Raising a 2-RDM bound without knowing the answer: 10 electrons in 8 orbitals of the molecule CC1(F)CS1

The molecule C₃H₅FS (SMILES CC1(F)CS1, with its heavy atoms numbered from the left). Bond lengths in Å: C1–C2 1.50; C2–S 1.81; C1–H7 1.09. We keep 10 electrons in 8 localized RHF/6-31G orbitals, and freeze the other 38. Filled in the mean field: 1 = σ(C1–C2), 2 = σ(C1–H7), 3 = σ(C2–S), 4 = p(F), 5 = p′(F). Empty: 6 = σ*(C2–S), 7 = σ*(C1–C2), 8 = σ*(C1–H7).

H = Σ h_pq E_pq + ½ Σ (pq|rs)(E_pq E_rs − δ_qr E_ps), where E_pq = a_p†a_q + b_p†b_q, and a and b annihilate up and down electrons. Our bounds are for this finite model, defined by these rounded integrals, with h_pq = h_qp, (pq|rs) = (qp|rs) = (rs|pq) and all others zero. Repulsion integrals under 12 were replaced by their mean field. All energies are in millihartree.
h11 = −4203, h22 = −3406, h33 = −3469, h44 = −4663, h55 = −4648, h66 = −2937, h77 = −3227, h88 = −2522, h12 = −145, h13 = −113, h14 = 62, h15 = 5, h16 = −9, h17 = 196, h18 = −50, h23 = 81, h24 = 7, h25 = −8, h26 = 2, h27 = −92, h28 = −253, h34 = −37, h35 = 63, h36 = −606, h37 = 79, h38 = 22, h46 = 96, h47 = 78, h56 = −171, h67 = −33, h68 = 50, h78 = −23
(11|11) = 705, (11|22) = 403, (11|33) = 375, (11|44) = 294, (11|55) = 290, (11|66) = 394, (11|77) = 637, (11|88) = 405, (22|22) = 678, (22|33) = 208, (22|44) = 211, (22|55) = 207, (22|66) = 217, (22|77) = 423, (22|88) = 631, (33|33) = 554, (33|44) = 273, (33|55) = 275, (33|66) = 499, (33|77) = 364, (33|88) = 211, (44|44) = 892, (44|55) = 803, (44|66) = 291, (44|77) = 293, (44|88) = 206, (55|55) = 890, (55|66) = 293, (55|77) = 289, (55|88) = 202, (66|66) = 494, (66|77) = 387, (66|88) = 217, (77|77) = 627, (77|88) = 427, (88|88) = 634
(12|12) = 17, (13|13) = 18, (16|16) = 22, (17|17) = 153, (18|18) = 17, (27|27) = 22, (28|28) = 157, (36|36) = 132, (37|37) = 15, (45|45) = 44, (56|56) = 12, (67|67) = 22, (78|78) = 22
(11|12) = 15, (11|17) = −26, (11|23) = −20, (11|27) = 32, (11|28) = 92, (11|36) = 121, (11|37) = −24, (11|47) = 19, (22|12) = 23, (22|16) = −16, (22|17) = 89, (22|18) = 25, (22|26) = 35, (22|36) = 45, (22|37) = −15, (22|38) = −20, (22|47) = 14, (22|78) = 12, (33|13) = 26, (33|16) = 27, (33|17) = −81, (33|26) = −19, (33|27) = 14, (33|28) = 30, (33|36) = 40, (33|38) = 18, (33|46) = 12, (33|56) = −19, (44|17) = −45, (44|28) = 12, (44|36) = 62, (44|46) = −44, (44|47) = −53, (44|56) = 62, (44|67) = 18, (55|17) = −47, (55|36) = 63, (55|46) = −38, (55|47) = −46, (55|56) = 72, (55|67) = 17, (66|13) = 17, (66|16) = 16, (66|17) = −95, (66|26) = −18, (66|27) = 16, (66|28) = 29, (66|36) = 63, (66|38) = 15, (66|56) = −16, (77|23) = −15, (77|27) = 23, (77|28) = 102, (77|36) = 119, (77|37) = −19, (77|47) = 19, (77|68) = 15, (88|12) = 15, (88|16) = −14, (88|17) = 95, (88|18) = 18, (88|26) = 32, (88|28) = −16, (88|36) = 43, (88|37) = −16, (88|38) = −20, (88|47) = 15
(12|18) = 15, (12|27) = 16, (12|78) = 15, (13|16) = 18, (13|36) = 12, (13|37) = −13, (13|67) = −16, (16|37) = −13, (16|67) = −19, (17|26) = 15, (17|28) = 39, (17|36) = −48, (18|27) = 14, (18|78) = 18, (27|78) = 18, (28|68) = 14, (35|36) = −12, (37|67) = 16

We want a good lower bound on the energy E of the lowest singlet, and will compare with a trial state only at the end. The variational 2-RDM (two-electron reduced density matrix) lower bound, or bootstrap, is a semidefinite program. Its unknowns are the one- and two-body moments (expectation values), and it minimizes ⟨H⟩ under conditions that the true state meets. The moments that it finds, the minimizer, need not be those of any state. They can be taken real, and averaged over spin rotations. We start with the sum rules ⟨N⟩ = 10, ⟨E_pq N⟩ = 10⟨E_pq⟩ and ⟨S²⟩ = 0, and with ⟨O†O⟩ ≥ 0 for every O that removes two electrons (the P condition), adds two (Q) or moves one (G). At each step we try further conditions, going on to larger ones, up to a limit, if none gains much. We shortlist them by their results, and from that list keep the cheapest that gains at least two thirds as much as the best.

For orbital 1, say, α1 = a1†a1, β1 = b1†b1, α1′ = 1 − α1, n1 = E11, m1 = 2 − n1, S1 is its spin, and z1, s1 and d1 project on zero, single and double occupation. Numbers are computed in floating point unless they are called proved. Proved bounds are rounded outwards. Unproved energies and gains can be off by 1 in their last digit, as we round them so that they add up. Working uses the printed numbers, an expectation value given without working uses the unrounded moments, and a 0 may be a small number rounded.

Step 1. P, Q and G give −23911.444. We show a few of the moments, rounded, in units of 10⁻⁴.
moment | meaning | minimizer
n6 | electrons in σ*(C2–S) | 267
m3 | holes in σ(C2–S) | 262
m2 | holes in σ(C1–H7) | 192
m3n6 | holes in σ(C2–S) times electrons in σ*(C2–S) | 507
m2n8 | holes in σ(C1–H7) times electrons in σ*(C1–H7) | 372
m1n7 | holes in σ(C1–C2) times electrons in σ*(C1–C2) | 326
S1·S7 | spin correlation of σ(C1–C2) and σ*(C1–C2) | −21
S1·S3 | spin correlation of σ(C1–C2) and σ(C2–S) | −15
S3·S7 | spin correlation of σ(C2–S) and σ*(C1–C2) | 14
E63² | a pair from σ(C2–S) to σ*(C2–S) | −2164
E82² | a pair from σ(C1–H7) to σ*(C1–H7) | −1871
E71² | a pair from σ(C1–C2) to σ*(C1–C2) | −1653

Erdahl's T1 condition is ⟨O†O + OO†⟩ ≥ 0 for any sum O of products of three annihilators. The three-body terms cancel. T2 is like T1, but for products of a creator followed by two annihilators. The negative eigenvalues of the whole T1 matrix, over spin orbitals, add up to −599 in those units, with most weight on products of the orbitals 367 (8%), 128 (8%), 136 (8%) and 278 (7%). Those of T2 add up to −3481, led by 6†36 (4%), 3†36 (3%), 8†28 (3%) and 7†17 (3%).

To find the numbered tests, we scan thousands of simple inequalities at the minimizer, and pick a few that it breaks, favouring short ones with a large estimated gain.

(1) The spin of σ(C1–C2) can couple to σ*(C2–S) only while that holds one electron, and S1·S6 is −¾ in a singlet and ¼ in a triplet. So S1·S6 ≤ ¼ s6.
⟨¼ s6 − S1·S6⟩ = ¼(14) − 11 = −7.5, which is impossible.

(2) The spin of σ*(C2–S) can't pair fully with σ(C2–S) and σ*(C1–C2) at once. They have spin j ≤ 1, and its product with a spin ½ is at least −(j + 1)/2. So S6·(S3 + S7) ≥ −s6.
⟨s6 + S3·S6 + S6·S7⟩ = 14 + (−11) + (−12) = −9, which is impossible.

T2′ extends T2 by letting each of its two squares add its own single annihilators, on any of the same orbitals, to O. Braces limit O to some orbitals. Three sets in braces give the orbitals for each of O's three factors. Doublet or quartet limits O to that spin. We can ask that a few orbitals have a positive reduced density matrix, with only the electron numbers and spins that the other orbitals can complete. Its higher moments are new unknowns, shared with any other condition on those orbitals. The Brillouin conditions are ⟨[H, E_pq]⟩ = 0, which holds in any eigenstate.
A condition's cost is its number of Lagrange multipliers: one for an equation or inequality, and r(r + 1)/2 for each spin block with r rows, which makes 6304 for P, Q and G. Its least eigenvalue is that of its matrix at the current minimizer, in the moments' units, with a row for each distinct product of operators. Its gain is the rise in the bound when we add it and solve again. A density matrix has a row for each allowed state. Higher moments are chosen to make the least eigenvalue as large as possible, even where kept conditions share them.
To search for good orbitals for a type of condition, we estimate the gains of many choices, solve with up to three of the most promising, and list the best. Other candidates may just take the orbitals of a numbered test. In all we solve with 14 conditions, and list 9.
condition | cost | least eigenvalue | gain
(1) alone | 1 | – | 0.056
Brillouin conditions | 28 | – | 0.000
(1) for every choice of orbitals | 56 | – | 0.087
density matrix of {3,6,7} | 105 | −1.2 | 0.209
T1 on {1,2,7,8} | 220 | −12 | 0.985
T2′ on {1,6,7} | 606 | −17 | 0.179
T2 on {1,3,6,7}†{1,3}{6,7} | 664 | −21 | 0.757
quartet T2 on {1,2,3}†{1,2,6,7}{1,3,7,8} | 780 | −13 | 1.409
T2′ on {1,2,8}†{1,2}{1,7,8} | 981 | −20 | 0.891
Nothing comes from the Brillouin conditions, since P, Q and G are the same in any orbitals, so that no rotation of the minimizer can lower its energy. We keep T1 on {1,2,7,8}, and the bound rises to −23910.459.

Step 2. From here on we mostly pick moments that have changed a lot, or that a test below depends on.
moment | meaning | last minimizer | minimizer
d6 | σ*(C2–S) doubly occupied | 126 | 128
m1m2 | holes in σ(C1–C2) times holes in σ(C1–H7) | 83 | 48
m2n7 | holes in σ(C1–H7) times electrons in σ*(C1–C2) | 84 | 49
S6·S7 | spin correlation of σ*(C2–S) and σ*(C1–C2) | −12 | −11
E21 | an electron from σ(C1–C2) to σ(C1–H7) | 19 | 26

The negative eigenvalues of T1 add up to −487, led by 167 (8%), 136 (8%), 367 (8%) and 238 (7%). Those of T2 add up to −2822, led by 6†38 (5%), 6†36 (5%), 3†26 (4%) and 3†36 (4%).

(3) W = S6·S7 − 2 S1·S6 vanishes unless σ*(C2–S) has an unpaired electron. If only orbital 7 has one too, W ≥ −¾, and if only 1 has, W ≥ −½. If both have, W is −¼ in the quartet and ¼ ± ½√7 in the doublets. So, rounding down, W ≥ −(9/8) s6.
⟨(9/8) s6 + S6·S7 − 2 S1·S6⟩ = (9/8)(14) + (−11) − 2(11) = −17.25, which is impossible.

(4) The spin of σ*(C2–S) can't pair fully with σ(C1–H7), σ(C2–S) and σ*(C1–C2) at once. They have spin j ≤ 3/2. So S6·(S2 + S3 + S7) ≥ −(5/4) s6.
⟨(5/4) s6 + S2·S6 + S3·S6 + S6·S7⟩ = (5/4)(14) + (−3) + (−9) + (−11) = −5.5, which is impossible.

We solve with 15 conditions, and list 10.
condition | cost | least eigenvalue | gain
(3) alone | 1 | – | 0.036
(4) alone | 1 | – | 0.015
(3) for every choice of orbitals | 336 | – | 0.049
T2′ on {1,3,6} | 606 | −16 | 0.087
quartet T2 on {1,2,3}†{1,2,6,7}{1,3,7,8} | 780 | −11 | 0.700
T1 on {1,3,5,6,7} | 875 | −14 | 0.614
density matrix of {2,3,6,7} | 902 | −1.3 | 0.492
T2′ on {1,3,6}†{1,3}{1,6,7} | 981 | −21 | 0.579
T2 on {1,3,6}†{1,3,7}{1,6,7} | 1074 | −19 | 0.622
quartet T2 on {1,3,6,7,8}†{1,3,6,7}{2,3,6,7} | 1275 | −17 | 0.921
We keep quartet T2 on {1,2,3}†{1,2,6,7}{1,3,7,8}, and the bound rises to −23909.759.

Step 3. The unit is now 10⁻⁵.
moment | meaning | last minimizer | minimizer
m1m3 | holes in σ(C1–C2) times holes in σ(C2–S) | 894 | 576
n6n8 | electrons in σ*(C2–S) times electrons in σ*(C1–H7) | 2186 | 2010
S1·S6 | spin correlation of σ(C1–C2) and σ*(C2–S) | 112 | 45
E21 | an electron from σ(C1–C2) to σ(C1–H7) | 261 | 311
E62n8 | an electron from σ(C1–H7) to σ*(C2–S), times electrons in σ*(C1–H7) | −99 | −133

The negative eigenvalues of T1 add up to −3043, led by 268 (8%), 136 (8%), 266 (7%) and 236 (7%). Those of T2 add up to −18064, led by 6†36 (6%), 3†26 (5%), 6†38 (5%) and 8†28 (4%).

(5) This tests the amplitude for moving an electron from σ(C1–H7) to σ*(C2–S) with the T1 operators u = a2b2a8, v = a2b6a8, w = a1a2b8 and x = a2a6b8, writing (u,v) for ⟨u†v + vu†⟩.
(u,u) = ⟨α2β2α8 + α2′β2′α8′⟩ = ⟨α8 + α2′β2′ − α2′α8 − β2′α8⟩ = 934 + 878 − 908 − 882 = 22
(v,v) = ⟨α2β6α8 + α2′β6′α8′⟩ = ⟨α2′ − α2′β6 − α2′α8 + β6α8⟩ = 952 − 522 − 908 + 493 = 15
(w,w) = ⟨α1α2β8 + α1′α2′β8′⟩ = ⟨β8 + α1′α2′ − α1′β8 − α2′β8⟩ = 934 + 92 − 111 − 882 = 33
(x,x) = ⟨α2α6β8 + α2′α6′β8′⟩ = ⟨α2′ − α2′α6 − α2′β8 + α6β8⟩ = 952 − 537 − 882 + 493 = 26
(u,v) = ⟨−b6†b2α2′ + b6†b2α8⟩ = −15 + (−47) = −62
(u,w) = ⟨a8†b2†b8a1⟩ = 0
(u,x) = ⟨−a6†b8†b2a8⟩ = 28
(v,w) = ⟨a8†b6†b8a1⟩ = 16
(v,x) = ⟨−a6†b8†b6a8⟩ = 19
(w,x) = ⟨a6†a1α2′ − a6†a1β8⟩ = −28 − (−3) = −25
For O = 2u + 2v − w − x, (O,O) = 4(22) + 4(15) + 33 + 26 + 8(−62) − 4(0) − 4(28) − 4(16) − 4(19) + 2(−25) = −591, which is impossible.

The stability condition is ⟨[O†, [H, O]]⟩ ≥ 0 for every combination O of the E_pq, which keeps N and S and so can't lower the energy.
We solve with 18 conditions, and list 11.
condition | cost | least eigenvalue | gain
Brillouin conditions | 28 | – | 0.009
T1 on {1,2,6,8} | 220 | −83 | 0.087
quartet T2 on {1,2,3,6}†{1,6,7}{3,6,7} | 300 | −81 | 0.139
T2 on {2,3,6,8}†{2,8}{6,8} | 484 | −275 | 0.110
T2′ on {2,6,8} | 606 | −377 | 0.103
T1 on {1,2,3,6,7} | 875 | −99 | 0.345
T2′ on {2,3,6,8}†{2,6}{2,3,8} | 1588 | −215 | 0.184
density matrices of {1,3,6,7} and {2,3,6,8} | 1804 | −20 | 0.678
stability condition | 2080 | – | 0.000
T1 on {1,2,3,6,7,8} | 2695 | −161 | 0.751
T2′ on {2,3,6,7,8}†{2,3,6}{2,6,8} | 3705 | −564 | 0.230
We keep the density matrices of {1,3,6,7} and {2,3,6,8}, and the bound rises to −23909.081.

Step 4.
moment | meaning | last minimizer | minimizer
n7 | electrons in σ*(C1–C2) | 1702 | 1653
z1 | σ(C1–C2) empty | 661 | 653
m2m3 | holes in σ(C1–H7) times holes in σ(C2–S) | 1982 | 110
m2n6 | holes in σ(C1–H7) times electrons in σ*(C2–S) | 2119 | 176
E71E26 | electrons from σ(C1–C2) to σ*(C1–C2) and from σ*(C2–S) to σ(C1–H7) | 281 | 205

The negative eigenvalues of T1 add up to −728, led by 278 (12%), 136 (9%), 167 (7%) and 127 (6%). Those of T2 add up to −3435, led by 1†28 (4%), 8†28 (4%), 7†28 (4%) and 2†28 (4%).

(6) This tests the amplitude for moving a pair from σ(C1–C2) to σ(C2–S) with the T1 operators u = a1b1a7, v = a2b2a7 and w = a3b3a7.
(u,u) = ⟨α1β1α7 + α1′β1′α7′⟩ = ⟨α7 + α1′β1′ − α1′α7 − β1′α7⟩ = 827 + 653 − 784 − 675 = 21
(v,v) = ⟨α2β2α7 + α2′β2′α7′⟩ = ⟨α7 + α2′β2′ − α2′α7 − β2′α7⟩ = 827 + 858 − 87 − 107 = 1491
(w,w) = ⟨α3β3α7 + α3′β3′α7′⟩ = ⟨α7 + α3′β3′ − α3′α7 − β3′α7⟩ = 827 + 1147 − 70 − 105 = 1799
(u,v) = ⟨a2†b2†b1a1⟩ = 143
(u,w) = ⟨a3†b3†b1a1⟩ = 178
(v,w) = ⟨a3†b3†b2a2⟩ = −12
For O = 10u − v − w, (O,O) = 100(21) + 1491 + 1799 − 20(143) − 20(178) + 2(−12) = −1054, which is impossible.

We solve with 18 conditions, and list 12. From a long list like this one we also drop some at random, but never the best of all.
condition | cost | least eigenvalue | gain
(6) with any coefficients | 6 | −10 | 0.030
Brillouin conditions | 28 | – | 0.017
T1 on {1,2,3,6,7,8} | 2695 | −31 | 0.330
quartet T2 on {1,2,3,7,8}†{1,3,6,7,8}{2,3,6,7,8} | 2850 | −30 | 0.248
T2′ on {1,2,7,8} | 2928 | −51 | 0.137
T1 on {1,2,3,5,6,7,8} | 6958 | −32 | 0.351
quartet T2 on {1,2,3,4,6,7,8}†{1,2,6,7}{2,3,4,6,7,8} | 8001 | −32 | 0.311
T2 on {1,2,6,7,8}†{1,2,3,7,8}{1,2,3,7,8} | 9150 | −50 | 0.224
T2′ on {1,2,3,7,8} | 10455 | −78 | 0.247
all of T1 | 15792 | −33 | 0.379
T2′ on {1,2,3,6,7,8} | 30201 | −130 | 0.604
T2′ on {1,2,3,7,8}†{2,4,6,7,8}{1,2,3,6,7,8} | 32545 | −116 | 0.523
We keep T2′ on {1,2,3,6,7,8}, and the bound rises to −23908.477.

Step 5. The unit is now 10⁻⁴.
moment | meaning | last minimizer | minimizer
m1m2 | holes in σ(C1–C2) times holes in σ(C1–H7) | 38 | 16
m1n8 | holes in σ(C1–C2) times electrons in σ*(C1–H7) | 34 | 16
m2n7 | holes in σ(C1–H7) times electrons in σ*(C1–C2) | 39 | 20
n7n8 | electrons in σ*(C1–C2) times electrons in σ*(C1–H7) | 32 | 13
E71E26 | electrons from σ(C1–C2) to σ*(C1–C2) and from σ*(C2–S) to σ(C1–H7) | 21 | 16

The negative eigenvalues of T1 add up to −2, led by 366 (26%), 177 (15%), 477 (9%) and 566 (6%). Those of T2 add up to −11, led by 3†36 (9%), 7†17 (6%), 1†17 (5%) and 1†47 (4%).

We solve with 6 conditions, and list 5.
condition | cost | least eigenvalue | gain
Brillouin conditions | 28 | – | 0.009
T1 on {1,2,3,4,5,6,7} | 6958 | −0.28 | 0.006
T2′ on {1,2,3,4,6,7} | 30201 | −0.49 | 0.003
T2′ on {1,2,3,7,8}†{2,4,6,7,8}{1,2,3,6,7,8} | 32545 | −0.51 | 0.003
T2′ on {1,3,4,5,6,7}†{1,3,6,7}{1,2,3,4,5,6,7} | 38271 | −0.43 | 0.005
The last addition has cut the gain of T2′ on {1,2,3,7,8}†{2,4,6,7,8}{1,2,3,6,7,8} from 0.523 to 0.003. We keep the Brillouin conditions, and the bound rises to −23908.468.

We stop here, as the conditions' gains have become small next to their total so far.

How much is still missing? The bound has risen by 2.976, while the sum of T2's negative eigenvalues, in units of 10⁻⁴, has gone from −3481 to −11. But that sum can't see what T2 itself misses, so a small one doesn't mean a small gap. To know, we need an upper bound.
A configuration lists the number of electrons in each orbital. The upper bound comes from a trial state, here the lowest singlet eigenvector, at −23908.383. Its main configurations, with their weights rounded down, are 22222000 97.0%, 22022200 1.0%, 20222002 0.81%, 02222020 0.60%, 12122110 0.18%, 11222011 0.09%. So the gap was 3.061 and is now 0.085, with 97% of it closed.

These five additions cost 33033. Leaving out each addition in turn would lose 0.000, 0.000, 0.004, 0.596 and 0.009. So quartet T2 on {1,2,3}†{1,2,6,7}{1,3,7,8}, for one, could now be dropped. For comparison, P, Q and G would leave 0.540 with all of T1 at a cost of 15792, or 0.036 with all of T2′ at a cost of 164856.

For the conditions that we kept, the Lagrange multipliers write H as a constant plus terms with nonnegative expectation values (a sum-of-squares certificate, too long to print). Rounding them and the trial state, checking in exact arithmetic and rounding the result outwards proves −23908.469 ≤ E ≤ −23908.383.
Evaluating the certificate in the trial state shows where the remaining gap is, rounded so as to add up: 0.002 in P, 0.005 in Q, 0.024 in G, 0.008 in the density matrices of {1,3,6,7} and {2,3,6,8} and 0.046 in T2′ on {1,2,3,6,7,8}. The other conditions have under 0.001 each.